Moment bounds for ions of spin 1 and 3/2 joined by a ligand at 90°

The cluster has seven orbitals and nine electrons, with model parameters in eV:
- ion A: orbitals d₁ and d₂ at ε = −11; U = 8, J = 1
- ligand L: orbitals x and y at ε = −8; U = 4, J = 0.8
- ion B: orbitals d₁, d₂ and d₃ at ε = −17; U = 8, J = 1
Each atom has Σ εᵢnᵢ + U Σ nᵢ↑nᵢ↓, plus Kanamori's (U − 5J/2)nᵢnⱼ − 2J Sᵢ·Sⱼ + J(c†ᵢ↑c†ᵢ↓cⱼ↓cⱼ↑ + h.c.) for each pair of its orbitals. The hopping −t Σσ (c†ᵢσ cⱼσ + h.c.) has t = 1.06 for A(d₁)–L(x), A(d₁)–L(y) and B(d₁)–L(y); t = −1.06 for B(d₁)–L(x).

E(S) is this finite model's lowest energy with total spin S, measured from −69 eV, the rounded minimum without hopping. Do high-degree operators on single atoms or bilinears between atoms give the better lower bound?

Bounds are rounded outwards (lower ones down, upper ones up). Gaps and percentages come from the printed numbers, and those marked ≤ are rounded up.

Writing n(s) for n electrons with spin s, the interacting atoms have these lowest energies at and near their fillings:
- A: 1(1/2) at −11; 2(0) at −15; 2(1) at −17; 3(1/2) at −14
- L: 2(0) at −12.8; 2(1) at −14.4; 3(1/2) at −16; 4(0) at −16
- B: 2(0) at −27; 2(1) at −29; 3(1/2) at −33; 3(3/2) at −36; 4(0) at −31; 4(1) at −33

Without hopping, a lowest state has 2(1) on A, 4(0) on L and 3(3/2) on B, at −17 − 16 − 36. With it, numerical eigenvectors give E(1/2) ≤ −1.20095, E(3/2) ≤ −1.20571 and E(5/2) ≤ −1.21352. For certified lower bounds we minimize ⟨H⟩ over symmetric moments that make ⟨X†Y⟩ positive semidefinite for X and Y in one list for the whole cluster, in a state annihilated by Σnᵢ − 9, by the total Sᶻ − S and S⁺, and by operators that lead to an impossible sector. The list always has 1, c, c† and the bilinears within each atom.

One route adds the bilinears between atoms, which gives the D, Q and G conditions. The other makes each interacting atom's density matrix positive, and adds the spin-½ parts of its cubic operators c†cc and quintic ones c†c†ccc, with adjoints, in which just one orbital, a hopping one, appears an odd number of times. For example, with A's orbitals numbered in order, the commutator of c₁↑ with that atom's energy is −11c₁↑ + 8n₁↓c₁↑ + 5n₂↑c₁↑ + 6n₂↓c₁↑ − S⁻₂c₁↓ + c†₁↓c₂↓c₂↑. Spin dressing adds Sᶻc↑ + S⁻c↓, with an ion's spin and another atom's hopping electron.

constraints | moments for each S | seconds | E(1/2) ≥ | E(3/2) ≥ | E(5/2) ≥ | gap/|E(3/2)|
atomic density matrices | 211, 211, 211 | 0.6 | −1.499 | −1.499 | −1.2414 | 24%
those + cubic | 451, 451, 451 | 2.7 | −1.352 | −1.3025 | −1.21353 | 8.0%
those + cubic + quintic | 1335, 1335, 1335 | 32 | −1.326 | −1.2918 | −1.21353 | 7.1%
DQG | 359, 359, 359 | 1.2 | −1.2058 | −1.20606 | −1.21353 | 0.029%
DQG + atomic density matrices | 409, 409, 409 | 3.0 | −1.2054 | −1.20594 | −1.21353 | 0.019%
both routes | 1453, 1453, 1453 | 47 | −1.2049 | −1.20586 | −1.21353 | 0.012%
both + spin dressing | 1807, 1807, 1807 | 80 | −1.20183 | −1.20586 | −1.21353 | 0.012%

For the quartet, which hopping takes down to −1.21 eV, DQG ends within 0.35 meV, while the atomic route leaves 86.09 meV. The trial states put the quartet 7.81 meV above the sextet, and the table proves at least 7.66 meV. These are some uncertified optimal moments for S = 3/2, each rounded on its own, where a hop is Σσ (c†c + h.c.).

mean of | first row | with cubic | DQG | last row | trial state, symmetrized
electrons in A(d₁) | 1.000 | 1.074 | 1.133 | 1.133 | 1.133
electrons in A(d₂) | 1.136 | 1.117 | 1.000 | 1.000 | 1.000
electrons in L(x) | 1.752 | 1.837 | 1.867 | 1.867 | 1.867
electrons in L(y) | 1.749 | 1.837 | 1.867 | 1.867 | 1.867
electrons in B(d₁) | 1.000 | 1.126 | 1.133 | 1.133 | 1.133
electrons in B(d₂) | 1.182 | 1.005 | 1.000 | 1.000 | 1.000
spin squared on A | 1.831 | 1.760 | 1.833 | 1.833 | 1.834
spin squared on B | 3.113 | 3.513 | 3.516 | 3.517 | 3.517
hop A(d₁)–L(x) | 0.703 | 0.573 | 0.479 | 0.479 | 0.479
hop A(d₁)–L(y) | 0.710 | 0.573 | 0.479 | 0.479 | 0.479
hop L(x)–B(d₁) | −0.703 | −0.508 | −0.479 | −0.479 | −0.479
hop L(y)–B(d₁) | 0.710 | 0.508 | 0.479 | 0.479 | 0.479
spin product of A and B | −0.748 | −0.789 | −0.897 | −0.897 | −0.897

Scaling every hopping changes the comparison as follows, leaving out S = 5/2 (within 1 meV throughout).

S | factor | E(S) ≤ | with cubic | gap | DQG | gap
1/2 | 0.25 | −0.091812 | −0.0930 | 1.3% | −0.091848 | ≤0.04%
1/2 | 0.5 | −0.34861 | −0.3654 | 4.8% | −0.34913 | 0.15%
1/2 | 2 | −3.5474 | −4.267 | 20% | −3.6263 | 2.2%
1/2 | 4 | −13.0619 | −13.244 | 1.4% | −13.1171 | 0.42%
3/2 | 0.25 | −0.091858 | −0.09274 | 0.96% | −0.091860 | ≤0.01%
3/2 | 0.5 | −0.34919 | −0.3607 | 3.3% | −0.34922 | ≤0.01%
3/2 | 2 | −3.5677 | −4.092 | 15% | −3.5799 | 0.34%
3/2 | 4 | −11.5006 | −11.756 | 2.2% | −11.5022 | 0.014%